NO¹⁴⁺ at a bond length of 0.3, 4dδ state: a lower bound for an excited state, by cutting at its nodes

An electron moves around two fixed nuclei on the z axis: A, of charge 8, at z = −0.15, and B, of charge 7, at z = 0.15. Its distances are a from A and b from B. In atomic units, without the constant Coulomb energy between A and B,
  H = −∇²/2 + V, with V = −8/a − 7/b.
Use the prolate spheroidal coordinates λ = 10(a + b)/3 and μ = 10(a − b)/3, and let p = λ² − μ², so that λ ≥ 1, −1 ≤ μ ≤ 1 and V = 20μ/(3p) − 100λ/p. The eigenfunctions with angular momentum 2 about the axis can be taken to be (x + iy)² times a function of λ times a function of μ. E is the energy of the one with one node in λ and no nodes in μ, named here by its united-atom limit. Numerically, E ≈ −6.75928 (computed). The task is to prove E ≥ −6.77 without a basis set.

With the factor (x + iy)² taken out, 0.045p(H + 6.77) acts as the sum of
  L = −(λ² − 1)∂²/∂λ² − 6λ∂/∂λ + 0.30465λ² − 4.5λ and
  M = −(1 − μ²)∂²/∂μ² + 6μ∂/∂μ + 0.3μ − 0.30465μ².
Let F be L's eigenvalue with one node, and G be M's with no nodes. If −6.77 is replaced by a higher energy, F + G falls, because p > 0, and it vanishes at E. So the claim is that F + G ≥ 0. Numerically F ≈ 0.0651 and G ≈ −0.0459, so the two lower bounds can afford to lose 0.0192 between them.

To bound an eigenvalue with n nodes, cut the range at any n points. Vanishing there is n conditions, so by the min–max principle the eigenvalue is at least the lowest of the pieces' own lowest eigenvalues, for functions that vanish at the cuts. Nothing is lost if the cuts are at the true nodes. By Barta's inequality, a piece's lowest eigenvalue is at least the infimum of w = Lφ/φ, or Mφ/φ, for any smooth φ that is positive inside it. Take φ to be exp(−S) times a factor that vanishes at the cuts, with separate coefficients in S on each piece. The terms to try are drawn at random from a short list. They are judged by the total over the pieces, since moving the cuts can share out a gain. Optimized values are only computed. The losses come from the printed numbers, as does the final percentage, which is rounded up.

A hydrogen-like 4d orbital with this energy has its radial node at r ≈ 0.815. At that distance from the axis in the midplane, λ = √(1 + 400r²/9), so first cut at λ = 5.5. With only λ in S, some piece has no bound (computed), so include ln(λ) too.
On 1 ≤ λ ≤ 5.5, with φ = (5.5 − λ) exp(−αλ − β ln(λ)),
  w = −β(λ² − 1)/λ² + 6β + (6α − 4.5)λ + 0.30465λ² − 2β(λ² − 1)/(λ(5.5 − λ)) − 2α(λ² − 1)/(5.5 − λ) + 6λ/(5.5 − λ) − (β/λ + α)²(λ² − 1).
The best choice is α ≈ 0.562 and β ≈ −0.013, for which inf w ≈ 0.43.
On λ ≥ 5.5, with φ = (λ − 5.5) exp(−αλ − β ln(λ)),
  w = −β(λ² − 1)/λ² + 6β + (6α − 4.5)λ + 0.30465λ² + 2β(λ² − 1)/(λ(λ − 5.5)) + 2α(λ² − 1)/(λ − 5.5) − 6λ/(λ − 5.5) − (β/λ + α)²(λ² − 1).
The best choice is α ≈ 0.534 and β ≈ 0.167, for which inf w ≈ −0.79.

μ needs no cut.
On −1 ≤ μ ≤ 1, with φ = exp(−αμ),
  w = −α²(1 − μ²) + (0.3 − 6α)μ − 0.30465μ².
The best choice is α ≈ 0.050, for which inf w ≈ −0.305.

Round 1. The bounds lose 0.86 on F and 0.26 on G, so work on F. The lowest piece is λ ≥ 5.5. A piece's level rises as it shrinks, so adjust the cut numerically, towards equal bounds. Rounded, the new cut is at λ = 5.734, and inf w on the pieces is 0.0565 and 0.0573.

Round 2. The bounds lose 0.0086 on F and 0.26 on G, so work on G. The best S is about 0.05μ, for which w is −0.25, −0.08, 0.00, −0.05 and −0.20 at μ = −0.9, −0.5, 0, 0.4 and 0.8. Try another term in S:
  term | inf w
  ln(2 + μ) | −0.0700
  ln(2 − μ) | −0.0678
  μ⁴ | −0.1035
Keep ln(2 − μ), so that S = αμ + β ln(2 − μ).

Round 3. The bounds lose 0.0086 on F and 0.022 on G, so work on G. The best S is about 0.1662μ + 0.23 ln(2 − μ), for which w is −0.054, −0.035, −0.060, −0.059 and 0.110 at μ = −0.9, −0.5, 0, 0.4 and 0.8. Try another term in S:
  term | inf w
  μ² | −0.0460
  1/(2 + μ) | −0.0501
  μ⁴ | −0.0581
  μ³ | −0.0488
  μ⁶ | −0.0590
Keep μ², so that S = αμ + β ln(2 − μ) + γμ².

The bounds are now about 0.0565 and −0.0460, whose sum is safely positive. So it is enough to prove F ≥ 0.05 and G ≥ −0.05. On each piece, try subsets of the terms, and keep the fewest that leave room for rounding. Round their coefficients one at a time, optimizing the rest again. With these rounded coefficients, each piece's inequality is one for a polynomial on an interval, and is proved by Bernstein subdivision:
  1 ≤ λ ≤ 5.734: φ = (5.734 − λ) exp(−S) with S = 0.547λ − 0.05 ln(λ) gives w ≥ 0.05
  λ ≥ 5.734: φ = (λ − 5.734) exp(−S) with S = 0.5513λ − 0.067 ln(λ) gives w ≥ 0.05
  −1 ≤ μ ≤ 1: φ = exp(−S) with S = 0.05μ − 0.022μ² gives w ≥ −0.05
Hence F + G ≥ 0, and E ≥ −6.77, which is within 0.16% of the computed E.